Anticommutation bounds for Ising bonds with mixed axes in a field on a 10-site fragment of the body-centred cubic lattice

With Pauli matrices X, Y, Z on 10 sites, H is the sum of
3XᵢXⱼ on i–j = 1–2, 1–3, 1–4, 2–5, 3–6, 4–7, 5–9, 6–10, 7–9, 7–10
ZᵢZⱼ on i–j = 2–7, 3–7, 5–8, 6–8, 7–8
−Zᵢ on every site
Bound its lowest eigenvalue E₀.

Bounds, including those on the stars' eigenvalues, are rounded outwards (lower ones down, upper ones up). Percentages come from the printed bounds.

The 25 terms alone give E₀ ≥ −10×3 − 15×1 = −45. If strings P anticommute in pairs, (Σ cP)² = Σ c². Split H into such groups, and add up their minima:
  3X₁X₂ − Z₂ ≥ −√10
  3X₁X₃ − Z₃ ≥ −√10
  3X₁X₄ − Z₁ ≥ −√10
  3X₂X₅ + Z₂Z₇ ≥ −√10
  3X₃X₆ + Z₃Z₇ ≥ −√10
  3X₄X₇ − Z₄ ≥ −√10
  3X₅X₉ − Z₅ ≥ −√10
  3X₆X₁₀ − Z₆ ≥ −√10
  3X₇X₉ − Z₇ ≥ −√10
  3X₇X₁₀ + Z₇Z₈ ≥ −√10
  the 5 terms left, one by one, ≥ −5
So E₀ ≥ −10×√10 − 5×1 ≥ −36.623.

Halving some terms between two groups does better:
  1.5X₁X₂ + Z₂Z₇ ≥ −√3.25
  1.5X₁X₂ − Z₂ ≥ −√3.25
  3X₁X₃ − Z₃ ≥ −√10
  3X₁X₄ − Z₁ ≥ −√10
  1.5X₂X₅ + Z₅Z₈ ≥ −√3.25
  1.5X₂X₅ − Z₅ ≥ −√3.25
  3X₃X₆ + Z₃Z₇ ≥ −√10
  1.5X₄X₇ − Z₄ ≥ −√3.25
  1.5X₄X₇ − Z₇ ≥ −√3.25
  3X₅X₉ − Z₉ ≥ −√10
  1.5X₆X₁₀ + Z₆Z₈ ≥ −√3.25
  1.5X₆X₁₀ − Z₆ ≥ −√3.25
  3X₇X₉ + Z₇Z₈ ≥ −√10
  3X₇X₁₀ − Z₁₀ ≥ −√10
  −Z₈ ≥ −1
So E₀ ≥ −8×√3.25 − 6×√10 − 1 ≥ −34.396.

Or split H into stars, each with the field on a site and half of each of its bonds. Their lowest eigenvalues are at least −4.61 for {1}, −3.355 for {2,3,5,6}, −3.163 for {4,9,10}, −5.148 for {7} and −2.5 for {8}, so E₀ ≥ −35.167.

From above, take a stabilizer state with Z₈ = +1 and X₁X₂ = X₁X₃ = X₁X₄ = X₂X₅ = X₃X₆ = X₄X₇ = X₅X₉ = X₆X₁₀ = −1. Then X₇X₉ = X₁X₂·X₁X₄·X₂X₅·X₄X₇·X₅X₉ = −1 and X₇X₁₀ = X₁X₃·X₁X₄·X₃X₆·X₄X₇·X₆X₁₀ = −1. The other 14 terms average 0, as each anticommutes with one of these (Z₂Z₇ with X₁X₂, Z₃Z₇ with X₁X₃, Z₅Z₈ with X₂X₅, Z₆Z₈ with X₃X₆, Z₇Z₈ with X₄X₇, Z₁ with X₁X₂, Z₂ with X₁X₂, Z₃ with X₁X₃, …). So E₀ ≤ −10×3 − 1 = −31.

Diagonalization certifies −31.54210 ≤ E₀ ≤ −31.54209. Relative to that upper bound, the groups are 9.0% off, the stars 11% and the stabilizer state 1.7%. A moment bound minimizes ⟨H⟩ requiring only ⟨O†O⟩ ≥ 0, for O in the span of 1 and:
  the 30 single Paulis (76 moments after symmetry): E₀ ≥ −35.771, 13% off
  the 25 terms, knowing only which anticommute (Lovász): E₀ ≥ −34.106, 8.1% off
  the terms, with their true products (145 moments): E₀ ≥ −31.956, 1.3% off
  + all strings on a site or bond (822 moments, 0.6 s): E₀ ≥ −31.5426, 0.0016% off
  + products of touching terms (1209 moments, 1 s): E₀ ≥ −31.5422, <0.001% off
  + products of any two terms (3606 moments, 25 s): E₀ ≥ −31.5421, <0.001% off

Uncertified means of each type of term:
term | Lovász | last relaxation | a ground state
XX | −0.906 | −0.981 | −0.981
ZZ | −0.423 | −0.036 | −0.036
Z | 0.481 | 0.191 | 0.191